The order of the low levels of Li₂He⁶⁺ (line with spacings R and 2R, R = 1 bohr)

Two electrons move in the continuum around fixed nuclei: Li(1), He and Li(2) lie on a line in that order, with spacings R and 2R, where R = 1. In atomic units Ĥ = h₁ + h₂ + 1/r₁₂, with h = −∇²/2 − 3/r_Li(1) − 2/r_He − 3/r_Li(2). Energies omit the nuclear repulsion, 6/1 + 6/2 + 9/3 = 12. The point group is C∞v, of whose rotations about the z axis only multiples of 45° are used to sort the states. Levels are numbered 1¹Σ⁺, 2¹Σ⁺, … in each sector. How much of their order can be proved?

Bounds are rounded outwards (lower ones down, upper ones up). Gaps come from the printed numbers.

The states of h below −1.99 are counted by the eigenvalues above 1 of its Birman–Schwinger kernel. Expanding that in 1518 Sturmians, with a bound on the rest, shows that eigenvalue number 18 is at most 0.967, so there are only 17: 7×σ + 4×π + δ. Gaussian orbitals |i⟩ approximate those, and 5×σ + 3×π more allow for correlation. Bounds on their residuals prove h ≥ Σ eᵢ|i⟩⟨i| − 1.99(1 − P), where P projects on all 28. These are the main ones used below, with their radius about the centre of charge, their mean inverse distance from each kind of centre (which shows where they sit) and their e:

orbital | √⟨r²⟩ | ⟨1/r_Li(1)⟩ | ⟨1/r_He⟩ | ⟨1/r_Li(2)⟩ | e
1σ | 1.31 | 2.71 | 1.32 | 0.36 | −7.729
2σ | 1.67 | 0.35 | 0.53 | 2.94 | −6.531
3σ | 1.05 | 1.38 | 1.99 | 0.55 | −5.509
1π | 1.53 | 0.85 | 0.90 | 0.43 | −3.722
4σ | 1.6 | 0.65 | 0.92 | 0.76 | −3.357

Without repulsion a configuration has its bare energy, the sum of its e. A state with an electron outside P is only known to lie above −7.729 − 1.99 = −9.719, a ceiling on every bound from these orbitals. Bazley's projection restores part of the repulsion: by Cauchy–Schwarz, 1/r₁₂ is at least the operator that is (Q r₁₂ Q)⁻¹ on a set Q of configurations and 0 elsewhere, so that replacement lowers every level. Here Q holds all 784 products, and the true Ĥ in the same space gives upper bounds (27 s). Each gap is relative to the level's distance below the one-electron ion at −7.728.

level | leading configuration (uncertified) | its bare energy | lower | upper | gap
1¹Σ⁺ | (1σ)² 53% | −7.729 − 7.729 = −15.458 | −14.020 | −13.941 | 1.3%
1³Σ⁺ | 1σ 2σ over 99% | −7.729 − 6.531 = −14.260 | −13.889 | −13.884 | 0.081%
2¹Σ⁺ | 1σ 2σ 54% | −7.729 − 6.531 = −14.260 | −13.867 | −13.830 | 0.61%
2³Σ⁺ | 1σ 3σ 99% | −7.729 − 5.509 = −13.238 | −12.401 | −12.383 | 0.39%
3¹Σ⁺ | 1σ 3σ 91% | −7.729 − 5.509 = −13.238 | −11.999 | −11.879 | 2.9%
4¹Σ⁺ | 2σ 3σ 62% | −6.531 − 5.509 = −12.040 | −11.707 | −11.660 | 1.2%
3³Σ⁺ | 2σ 3σ over 99% | −6.531 − 5.509 = −12.040 | −11.552 | −11.544 | 0.21%
5¹Σ⁺ | (2σ)² 60% | −6.531 − 6.531 = −13.062 | −11.318 | −11.190 | 3.7%
1³Π | 1σ 1π 91% | −7.729 − 3.722 = −11.451 | −10.750 | −10.735 | 0.50%
1¹Π | 1σ 1π 82% | −7.729 − 3.722 = −11.451 | −10.692 | −10.665 | 0.92%
4³Σ⁺ | 1σ 4σ 97% | −7.729 − 3.357 = −11.086 | −10.511 | −10.492 | 0.69%

The same calculation puts every other level at −10.438 or above, so exactly 5·1 + 1·2 + 4·3 + 1·6 = 25 states lie lower, counting each level's spin and spatial degeneracy. The proved order is 1¹Σ⁺ < 1³Σ⁺ < 2¹Σ⁺ < 2³Σ⁺ < 3¹Σ⁺ < 4¹Σ⁺ < 3³Σ⁺ < 5¹Σ⁺ < 1³Π < 1¹Π < 4³Σ⁺. Repulsion puts 3³Σ⁺ below 5¹Σ⁺, although 2σ 3σ starts 1.022 above (2σ)².

Separate Temple–Lehmann bounds with correlated Gaussians narrow 1¹Σ⁺ to [−13.95034, −13.94559], 1³Σ⁺ to [−13.8845767, −13.8845216] and 1³Π to [−10.73956, −10.73718].

Where one configuration makes up at least half of both a triplet and a singlet of the same symmetry, the best of these enclosures test Hund's rule. The means are those of the pure configuration in each spin:

configuration | levels | ⟨r₁₂⟩ | ⟨1/r₁₂⟩ | singlet − triplet | lower level
1σ 2σ | 1³Σ⁺, 2¹Σ⁺ | 2.79, 2.78 | 0.376, 0.387 | [0.0175216, 0.0545767] | triplet
1σ 3σ | 2³Σ⁺, 3¹Σ⁺ | 1.33, 1.02 | 0.875, 1.44 | [0.384, 0.522] | triplet
2σ 3σ | 3³Σ⁺, 4¹Σ⁺ | 2.24, 2.15 | 0.497, 0.584 | [−0.163, −0.108] | singlet
1σ 1π | 1³Π, 1¹Π | 1.53, 1.42 | 0.777, 0.927 | [0.04518, 0.07456] | triplet